Certified correlations of a spin-½ Heisenberg strip with four sites, one pentagon and one pendant spin per cell

Each cell n ∈ ℤ has spins aₙ, bₙ, cₙ and dₙ of length ½ (ħ = 1), and

H = Σₙ [2 aₙ·bₙ + aₙ·cₙ + cₙ·bₙ₊₁ + bₙ·aₙ₊₁ + cₙ·dₙ].

Bound the mean of O = bₙ·aₙ₊₁, averaged over n, in every ground state, and then other correlations.

Bounds, including those on probabilities, are rounded outwards (lower ones down, upper ones up). Widths and probabilities come from the printed bounds.

The spectrum of O runs from −0.75 to 0.25. A matrix-product state of bond dimension χ = 48 has energy at most U = −2.418 per cell. A ground state of H is a trial state for H + tΣₙO, so if that operator's energy is at least L(t), then t⟨O⟩ ≥ L(t) − U.

For t = 0.5, that operator is the sum of the translates of

K = 0.7 a₁·b₁ + 1.3 a₂·b₂ + 0.9 a₁·c₁ + 0.1 a₂·c₂ + c₁·b₂ + 1.5 b₁·a₂ + c₁·d₁.

The sectors of K begin at −2.608 for total spin ½, −2.494 for 3/2, −0.741 for 5/2 and 1.625 for 7/2. So ⟨O⟩ ≥ (−2.608 + 2.418)/0.5 ≥ −0.380.

For t = −0.5, take

K = 0.1 a₁·b₁ + 1.9 a₂·b₂ + 0.5 a₁·c₁ + 0.5 a₂·c₂ + c₁·b₂ + 0.5 b₁·a₂ + c₁·d₁.

The sectors of K begin at −2.4104 for total spin ½, −2.387 for 3/2, −1.166 for 5/2 and 1.375 for 7/2. So ⟨O⟩ ≤ (−2.411 + 2.418)/(−0.5) ≤ −0.014.

Averaged over translations, any state's density matrix on the consecutive sites a₁, b₁, c₁, d₁, a₂, b₂, c₂, d₂, a₃, b₃, c₃ (written a₁…c₃) has equal marginals on its first and last seven spins. Minimizing the energy over all such matrices, at round values of t picked with hindsight from the optimization below, gives:

t | L(t) | ⟨O⟩
−0.5 | −2.395 | ≤ −0.046
−0.2 | −2.4064 | ≤ −0.058
−0.1 | −2.4132 | ≤ −0.048
0.1 | −2.4329 | ≥ −0.149
0.2 | −2.4464 | ≥ −0.142
0.5 | −2.506 | ≥ −0.176

With t optimized for each side (in places only coarsely), and shown rounded, the interval closes as follows. Each row rests on separate certificates, which are not printed. Widths are fractions of the operator's spectral range.

best cluster tried of each length, by L(0) | L(0) | best t found (lower, upper) | ⟨O⟩ | width | time
b₁…c₂ | −2.487 | 0.605, −0.69 | −0.471 to −0.019 | 45% | 0.05 s
a₁…c₂ | −2.474 | 0.637, −0.68 | −0.365 to −0.025 | 34% | 0.06 s
a₁…d₂ | −2.452 | 0.4574, −0.518 | −0.323 to −0.038 | 29% | 0.1 s
a₁…a₃ | −2.4252 | 0.224, −0.29 | −0.164 to −0.051 | 11% | 0.2 s
b₁…c₃ | −2.4225 | 0.18, −0.228 | −0.146 to −0.057 | 8.9% | 2 s
a₁…c₃ | −2.4220 | 0.17, −0.20 | −0.142 to −0.058 | 8.4% | 9 s

Without any U, a₁…c₃ allows −0.75 to 0.25; with U = −1.169 (χ = 1), −0.75 to 0.25; with U = −2.296 (χ = 2), −0.379 to 0.088; with U = −2.387 (χ = 4), −0.237 to 0.010; with U = −2.41732 (χ = 8), −0.145 to −0.055.

The same method bounds other means. The last two columns, from the density matrix that gives L(0) and from the trial state, are uncertified.

operator | spectral range | proved on a₁…c₃ | width | at L(0) | trial state
aₙ·bₙ | 1 | −0.705 to −0.665 | 4.0% | −0.687 | −0.691
aₙ·cₙ | 1 | −0.161 to −0.081 | 8.0% | −0.121 | −0.126
bₙ·aₙ₊₁ | 1 | −0.142 to −0.058 | 8.4% | −0.098 | −0.078
cₙ·dₙ | 1 | −0.724 to −0.687 | 3.7% | −0.708 | −0.706
bₙ·cₙ | 1 | 0.065 to 0.123 | 5.8% | 0.095 | 0.099
dₙ·aₙ₊₁ | 1 | −0.153 to −0.073 | 8.0% | −0.112 | −0.118
dₙ·bₙ₊₁ | 1 | 0.069 to 0.130 | 6.1% | 0.100 | 0.105
dₙ·cₙ₊₁ | 1 | −0.001 to 0.071 | 7.2% | 0.037 | 0.034
aₙ·aₙ₊₁ | 1 | 0.047 to 0.108 | 6.1% | 0.078 | 0.065

These averages over n have consequences. The spins aₙ and bₙ are entangled for at least some n, as −0.665 < −0.25, the limit for separable states, and form a singlet with mean probability 91.5 to 95.5%. The spins cₙ and dₙ are entangled for at least some n, as −0.687 < −0.25, and form a singlet with mean probability 93.7 to 97.4%. The sign of ⟨dₙ·cₙ₊₁⟩ stays open.